Gap of an XYZ ferromagnet at its factorizing field on the kagome lattice

Spins ½ sit on the kagome lattice (each site has 4 neighbours). H sums a term h over the bonds: P + (1/2)Q, where P projects on |↑↑⟩ − 3|↓↓⟩ and Q on the singlet. Bound the least nonzero level Δ in the limit of large tori.

All bounds are rounded outwards (lower ones down, upper ones up). The percentage width comes from the printed bounds.

In Pauli matrices, h = 3/8 − (11/40)XX′ + (1/40)YY′ + (1/8)ZZ′ − (1/5)(Z + Z′). The two uniform products of |↑⟩ ± (√3/3)|↓⟩ have zero energy, and overlap by 1/2 per site.

Upper bounds. Call one ground state's spin 0 and the orthogonal spin 1. Then h gives 01 the energy 11/20 and 11 the energy 2/5, with amplitude 1/20 for 01 ↔ 10 and −√3/5 for 01 ↔ 11. Waves of a few flips become orthogonal to both ground states on large tori. One flip spread evenly over all sites costs 4 × 3/5 = 12/5. The normalized uniform waves of one flip and two on bonds have the matrix [[12/5,−2√6/5], [−2√6/5,19/5]], whose lowest level gives Δ ≤ 1.90. The best one-flip Bloch wave found gives Δ ≤ 2.11. Bloch waves of all configurations within 1, 2, 3, 4 moves of one flip (9, 35, 152, 670 per cell, 0.2 s) give 1.90, 1.69, 1.63, 1.61, and 49.9% of the best one's weight is on single flips. Allowing up to 5 moves gains nothing in the first 3 digits.

Lower bounds come from H² ≥ γH. In H², products of disjoint bonds are ≥ 0, and adjacent ones obey {h,h′} ≥ −c(h + h′), with c set by the worse parity sector of three spins:
on ↑↑↑, ↓↓↑, ↓↑↓, ↑↓↓: h + h′ = [[4,−6,0,−6], [−6,23,−5,0], [0,−5,10,−5], [−6,0,−5,23]]/20, {h,h′} = [[8,−42,60,−42], [−42,180,−115,61], [60,−115,50,−115], [−42,61,−115,180]]/400, c = (−7 + 3√41)/40 ≤ 0.306
Also (1/2)h ≤ h² ≤ h. So each bond is left with γ = 1/2 − 6 × 0.306 ≈ −1.3, which proves nothing.

Knabe's argument squares the star of bonds at each site, which counts each adjacent pair once and each h² twice. The star of 4 has gap ≥ 0.421 (a root of 400x⁴ − 2680x³ + 5753x² − 4484x + 1056). Then each bond is left with γ = 0.421 + 0.421 − 1 ≈ −0.16, which proves nothing.
The triangles of bonds have gap 17/20. Square each instead, correct the count of h², and pay c for the adjacent pairs left over. Then each bond is left with γ = 1 × 0.85 − 4 × 0.306 ≈ −0.37, which proves nothing.

A semidefinite program instead splits H² − γH, sharing out its nearby products and each P and Q among clusters so that every cluster's operator is ≥ 0:
clusters added | shapes so far | unknown weights | Δ ≥ | seconds
three connected sites | 2 | 4 | fails (≈ −0.25) | 0.02
a site with its neighbours and all their mutual bonds | 3 | 13 | 0.309 | 0.06
loops of 3 and 6 sites | 4 | 18 | 0.320 | 0.1
all connected sets of 4 | 7 | 40 | 0.338 | 0.2
all connected sets of 5 | 15 | 137 | 0.503 | 0.3
two loops with a common bond, up to 7 sites | 16 | 163 | 0.684 | 0.6
Without the products of disjoint bonds, the last row would give 0.264.

So 0.684 ≤ Δ ≤ 1.61, a width of 58% of the upper bound.